A sum of squares for two coupled anharmonic coordinates

(a) A particle in two dimensions has H = −∇² + V with V = 9x⁴ − x³y/2 + 9y⁴ − x²/4 (ħ²/2m = 1). E₀ is its lowest energy. Enclose E₀ between a sum of squares and a Gaussian.
(b) As in (a), with V = 9x⁴ − x³y/2 + 9y⁴ − x².
(c) As in (a), with V = 9x⁴ − x³y/2 + 9y⁴ − 2x².

Bounds are rounded outwards (lower ones down, upper ones up). Gaps and percentages come from the rounded numbers as printed.

(a) For any real vector field W, H = ΣAᵢ†Aᵢ + U with Aᵢ = ∂ᵢ + Wᵢ and U = V + div W − |W|². So E₀ ≥ min U.

W = (2x, 2y) has div W = 4 and |W|² = 4x² + 4y², so
  U = 9x⁴ − x³y/2 + 9y⁴ − 17x²/4 − 4y² + 4
    = 9(x² − xy/36 − y²/18 − 17/72)² + (323/36)(−xy/646 + y² − 305/1292)² + (1283/1292)(xy − 161/2566)² + 15367/5132
and E₀ ≥ 15367/5132 > 2.99.

Upper bound. Let ψ² be Gaussian with covariance C = [[α, κ], [κ, β]] and mean 0, so that its kinetic energy is tr C⁻¹/4. Here ⟨V⟩ = 27α² − 3ακ/2 + 27β² − α/4. With α = 1/6, β = 1/6 and κ = 0, E₀ ≤ (3/2 + 3/2) + (3/4 + 3/4 − 1/24) = 107/24 < 4.46.

So 2.99 ≤ E₀ ≤ 4.46, a gap of 34% of the zero-point energy (4.37). Numerically (uncertified) E₀ ≈ 4.367. On the same scale the lower bound misses it by 32%, and the upper by 2.1%.

(b) W = (2x, 2y) has div W = 4 and |W|² = 4x² + 4y², so
  U = 9x⁴ − x³y/2 + 9y⁴ − 5x² − 4y² + 4
    = 9(x² − xy/36 − y²/18 − 5/18)² + (323/36)(−xy/646 + y² − 77/323)² + (1283/1292)(xy − 94/1283)² + 3580/1283
and E₀ ≥ 3580/1283 > 2.79.

Upper bound. Here ⟨V⟩ = 27α² − 3ακ/2 + 27β² − α. With α = 1/5, β = 1/6 and κ = 0, E₀ ≤ (5/4 + 3/2) + (27/25 + 3/4 − 1/5) = 219/50 = 4.38.

So 2.79 ≤ E₀ ≤ 4.38, a gap of 37% of the zero-point energy (4.26). Numerically (uncertified) E₀ ≈ 4.233. On the same scale the lower bound misses it by 34%, and the upper by 3.5%.

(c) W = (2x, 2y) has div W = 4 and |W|² = 4x² + 4y², so
  U = 9x⁴ − x³y/2 + 9y⁴ − 6x² − 4y² + 4
    = 9(x² − xy/36 − y²/18 − 1/3)² + (323/36)(−xy/646 + y² − 78/323)² + (1283/1292)(xy − 112/1283)² + 3168/1283
and E₀ ≥ 3168/1283 > 2.46.

Upper bound. Here ⟨V⟩ = 27α² − 3ακ/2 + 27β² − 2α. With α = 1/5, β = 1/6 and κ = 0, E₀ ≤ (5/4 + 3/2) + (27/25 + 3/4 − 2/5) = 209/50 = 4.18.

So 2.46 ≤ E₀ ≤ 4.18, a gap of 41% of the zero-point energy (4.16). Numerically (uncertified) E₀ ≈ 4.046. On the same scale the lower bound misses it by 38%, and the upper by 3.2%.